Bounds on the magnetization curve of the spin-1 Heisenberg antiferromagnet on a five-coordinated tetragonal net, J = (1, 3/4, 1/2)

Spins 1 sit on an infinite five-coordinated tetragonal net. Its 3D cell has four sites (A1 to A4), and A4(0,1,1) is A4 shifted by (0,1,1) cells. Each cell's ten bonds form three symmetry classes:
class 1, J₁ = 1: A1–A4, A1–A4(0,1,1), A2–A3(0,1,0), A2–A3(0,0,1) (making chains)
class 2, J₂ = 3/4: A1–A2, A1–A3(1,0,1), A2–A4(−1,1,0), A3–A4 (making chains)
class 3, J₃ = 1/2: A1–A4(0,0,1), A2–A3 (making dimers)
H = Σ J Sᵢ·Sⱼ − h Σ Sᶻᵢ counts each bond once, with ħ = 1. Bound the ground-state energy per site e at every h ≥ 0, and the field h* at which all spins become polarized.

Decimal bounds and ranges are rounded outwards (lower ends down, upper ends up). Gaps come from the rounded bounds.

Let c₁, c₂, c₃ be the mean of ⟨S·S⟩ over each class, and m that of ⟨Sᶻ⟩. Then e = c₁ + (3/4)c₂ + (1/4)c₃ − hm. A piece with total spin T has Tᶻ ≤ T, so any rising line under its levels, plotted against T, is an operator inequality in Tᶻ. Averaged over the piece's symmetry copies, it holds for these means in any state. S₁, S₂, … are a piece's spins as listed, and a sum of spins shares its letter with its quantum number.

The bond A1–A4 has levels −2, −1, 1 at T = 0, 1, 2, so c₁ ≥ max[−2, 2m − 2, 4m − 3].
The bond A1–A2 likewise gives c₂ ≥ max[−2, 2m − 2, 4m − 3].
The bond A1–A4(0,0,1) likewise gives c₃ ≥ max[−2, 2m − 2, 4m − 3].
(a) On the five-arm star {A1, A2, A4, A4(0,0,1), A3(1,0,1), A4(0,1,1)}, K = S₂+…+S₆ and T = S₁+K give S₁·K = (1/2)T(T+1) − (1/2)K(K+1) − 1. Its lowest level for each T is −2, −3, −4, −5, −6, −1, 5 at T = 0, 1, 2, 3, 4, 5, 6, and Tᶻ averages to 6m. So
  2c₁ + 2c₂ + c₃ ≥ max[−6, 30m − 26, 36m − 31].
(b) On the square {A1, A3, A2, A4} (opposite corners first), K = S₁+S₂, L = S₃+S₄ and T = K+L give K·L = (1/2)T(T+1) − (1/2)L(L+1) − (1/2)K(K+1). Its lowest level for each T is −6, −5, −3, 0, 4 at T = 0, 1, 2, 3, 4, and Tᶻ averages to 4m. So
  c₁ + 2c₂ + c₃ ≥ max[−6, 4m − 6, 8m − 7, 12m − 9, 16m − 12].
(c) On the four-arm star {A1, A2, A4, A3(1,0,1), A4(0,1,1)}, K = S₂+S₃+S₄+S₅ and T = S₁+K give S₁·K = (1/2)T(T+1) − (1/2)K(K+1) − 1. Its lowest level for each T is −2, −3, −4, −5, −1, 4 at T = 0, 1, 2, 3, 4, 5, and Tᶻ averages to 5m. So
  2c₁ + 2c₂ ≥ max[−5, 20m − 17, 25m − 21].

Minimizing e under these, with c₁ ≤ 1, c₂ ≤ 1, c₃ ≤ 1 and |m| ≤ 1, gives a broken line:
h | optimal c₁, c₂, c₃ | optimal m | e ≥
0 to 1/2 | −2, −1/2, −1 | 0 | −21/8
1/2 to 3 | −7/5, −11/10, −1 | 3/10 | −99/40 − (3/10)h
3 to 4 | −5/4, −5/4, −1/4 | 3/8 | −9/4 − (3/8)h
4 to 7 | −1, −1, 0 | 1/2 | −7/4 − (1/2)h
7 to 8 | 0, 0, 0 | 3/4 | −(3/4)h
above 8 | 1, 1, 1 | 1 | 2 − h
As e is concave in h, and its slope is at least −1, only the corners need proof, each by a positive combination of the inequalities. For example:
  h = 0: e = (1/4)c₁ + (1/4)(2c₁ + 2c₂ + c₃) + (1/4)(c₁ + c₂) ≥ −1/2 − 3/2 − 5/8 = −21/8
  h = 4: e = (3/4)(c₁ − 2m) + (1/4)(c₂ − 2m) + (1/4)(c₁ + 2c₂ + c₃ − 8m) ≥ −3/2 − 1/2 − 7/4 = −15/4
  h = 8: e = (c₁ − 4m) + (3/4)(c₂ − 4m) + (1/4)(c₃ − 4m) ≥ −3 − 9/4 − 3/4 = −6

Trial states give upper bounds. In the cone state the spins have azimuth 0° at A1, 180° at A2, 0° at A3, 180° at A4, advancing by 180°, 0° and 0° per cell along the axes, and one polar angle θ. So e ≤ −2 sin²θ + 2 cos²θ − h cos θ, which is least at cos θ = (1/8)h, up to 1.
State 1 has all spins up: c₁ = 1, c₂ = 1, c₃ = 1 and m = 1, so e ≤ 2 − h.

The pieces are added one at a time below. Gaps are relative to 2.000, the size of the trial energy at h = 0. The last column is what the inequalities allow once e is at most the trial energy, before that is rounded.
h | e ≥ from bonds | with (a) | with (b) | with (c) | e ≤ | gap | m over its saturated value
0 | −4.000 | −2.875 | −2.875 | −2.625 | −2.000 (cone) | 31% | ≤ 0.44
2 | −4.000 | −3.200 | −3.150 | −3.075 | −2.250 (cone) | 41% | ≤ 0.60
4 | −4.000 | −4.000 | −3.750 | −3.750 | −3.000 (cone) | 38% | 0.10 to 0.75
6 | −5.000 | −5.000 | −4.750 | −4.750 | −4.250 (cone) | 25% | 0.29 to 0.88

Above h = 8 the lower bound equals the polarized state's energy, so h* ≤ 8. The cone is lower than that state up to h = 8. So h* = 8 exactly.